Envelope bounds from Coulomb and oscillator tangents

(a) A particle in two dimensions has H = −∇² + V with V = r + 4 ln(r + 1) (ħ²/2m = 1). E(n, ℓ) is the level with n radial nodes and angular momentum ℓ. Enclose E(0, 8), E(1, 0) and E(1, 2).
(b) As in (a), with V = r + 4 ln(r + 4).

Bounds are rounded outwards (lower ones down, upper ones up). Percentage gaps come from the rounded numbers as printed.

(a) Here V′ = 1 + 4/(r + 1), and
  (r²V′)′ = 2r + 4r(r + 2)/(r + 1)² ≥ 0
  (V′/r)′ = −1/r² − 4(2r + 1)/(r²(r + 1)²) ≤ 0
So V is convex in −1/r and concave in r². It lies above each tangent A − Z/r, with levels A − Z²/(2n + 2ℓ + 1)², and below each tangent B + ω²r², with levels B + ω(4n + 2ℓ + 2).

E(0, 8). The best Coulomb contact solves r³V′ = 289/2, near r = 4.36. At r = 13/3, Z = r²V′ = 1183/36 and A = V + rV′ = 143/12 + 4 ln(16/3), so E ≥ 143/12 + 4 ln(16/3) − (1183/612)² > 14.87. For the oscillator r³V′ = 162 near 4.55. At r = 9/2, ω² = V′/(2r) = 19/99 and B = V − rV′/2 = 27/44 + 4 ln(11/2), so E ≤ 27/44 + 4 ln(11/2) + 18√(19/99) < 15.32.

E(1, 0). The best Coulomb contact solves r³V′ = 9/2, near r = 1.16. At r = 5/4, Z = r²V′ = 625/144 and A = V + rV′ = 85/18 + 4 ln(9/4), so E ≥ 85/18 + 4 ln(9/4) − (625/432)² > 5.87. For the oscillator r³V′ = 18 near 1.97. At r = 2, ω² = V′/(2r) = 7/12 and B = V − rV′/2 = 4 ln 3 − 1/3, so E ≤ 4 ln 3 − 1/3 + 6√(7/12) < 8.65.

E(1, 2). The best Coulomb contact solves r³V′ = 49/2, near r = 2.22. At r = 7/3, Z = r²V′ = 539/45 and A = V + rV′ = 112/15 + 4 ln(10/3), so E ≥ 112/15 + 4 ln(10/3) − (77/45)² > 9.35. For the oscillator r³V′ = 50 near 2.91. At r = 3, ω² = V′/(2r) = 1/3 and B = V − rV′/2 = 4 ln 4, so E ≤ 4 ln 4 + 10√(1/3) = 10√3/3 + 4 ln 4 < 11.32.

The bounds, and their gap as a share of the state's kinetic energy, are
level | lower | upper | numerical (uncertified) | kinetic energy (uncertified) | gap
E(0, 8) | 14.87 | 15.32 | 15.157 | 3.88 | 12%
E(1, 0) | 5.87 | 8.65 | 7.962 | 2.13 | 131%
E(1, 2) | 9.35 | 11.32 | 10.695 | 2.80 | 70%

(b) Here V′ = 1 + 4/(r + 4), and
  (r²V′)′ = 2r + 4r(r + 8)/(r + 4)² ≥ 0
  (V′/r)′ = −1/r² − 8(r + 2)/(r²(r + 4)²) ≤ 0
So V is convex in −1/r and concave in r².

E(0, 8). The best Coulomb contact solves r³V′ = 289/2, near r = 4.62. At r = 9/2, Z = r²V′ = 2025/68 and A = V + rV′ = 189/17 + 4 ln(17/2), so E ≥ 189/17 + 4 ln(17/2) − (2025/1156)² > 16.60. For the oscillator r³V′ = 162 near 4.81. At r = 5, ω² = V′/(2r) = 13/90 and B = V − rV′/2 = 25/18 + 4 ln 9, so E ≤ 25/18 + 4 ln 9 + 18√(13/90) < 17.02.

E(1, 0). The best Coulomb contact solves r³V′ = 9/2, near r = 1.37. At r = 3/2, Z = r²V′ = 171/44 and A = V + rV′ = 45/11 + 4 ln(11/2), so E ≥ 45/11 + 4 ln(11/2) − (57/44)² > 9.23. For the oscillator r³V′ = 18 near 2.22. At r = 2, ω² = V′/(2r) = 5/12 and B = V − rV′/2 = 1/3 + 4 ln 6, so E ≤ 1/3 + 4 ln 6 + 6√(5/12) < 11.38.

E(1, 2). The best Coulomb contact solves r³V′ = 49/2, near r = 2.47. At r = 5/2, Z = r²V′ = 525/52 and A = V + rV′ = 85/13 + 4 ln(13/2), so E ≥ 85/13 + 4 ln(13/2) − (75/52)² > 11.94. For the oscillator r³V′ = 50 near 3.18. At r = 3, ω² = V′/(2r) = 11/42 and B = V − rV′/2 = 9/14 + 4 ln 7, so E ≤ 9/14 + 4 ln 7 + 10√(11/42) < 13.55.

The bounds, and their gap as a share of the state's kinetic energy, are
level | lower | upper | numerical (uncertified) | kinetic energy (uncertified) | gap
E(0, 8) | 16.60 | 17.02 | 16.892 | 3.46 | 12%
E(1, 0) | 9.23 | 11.38 | 10.940 | 1.69 | 127%
E(1, 2) | 11.94 | 13.55 | 13.121 | 2.34 | 69%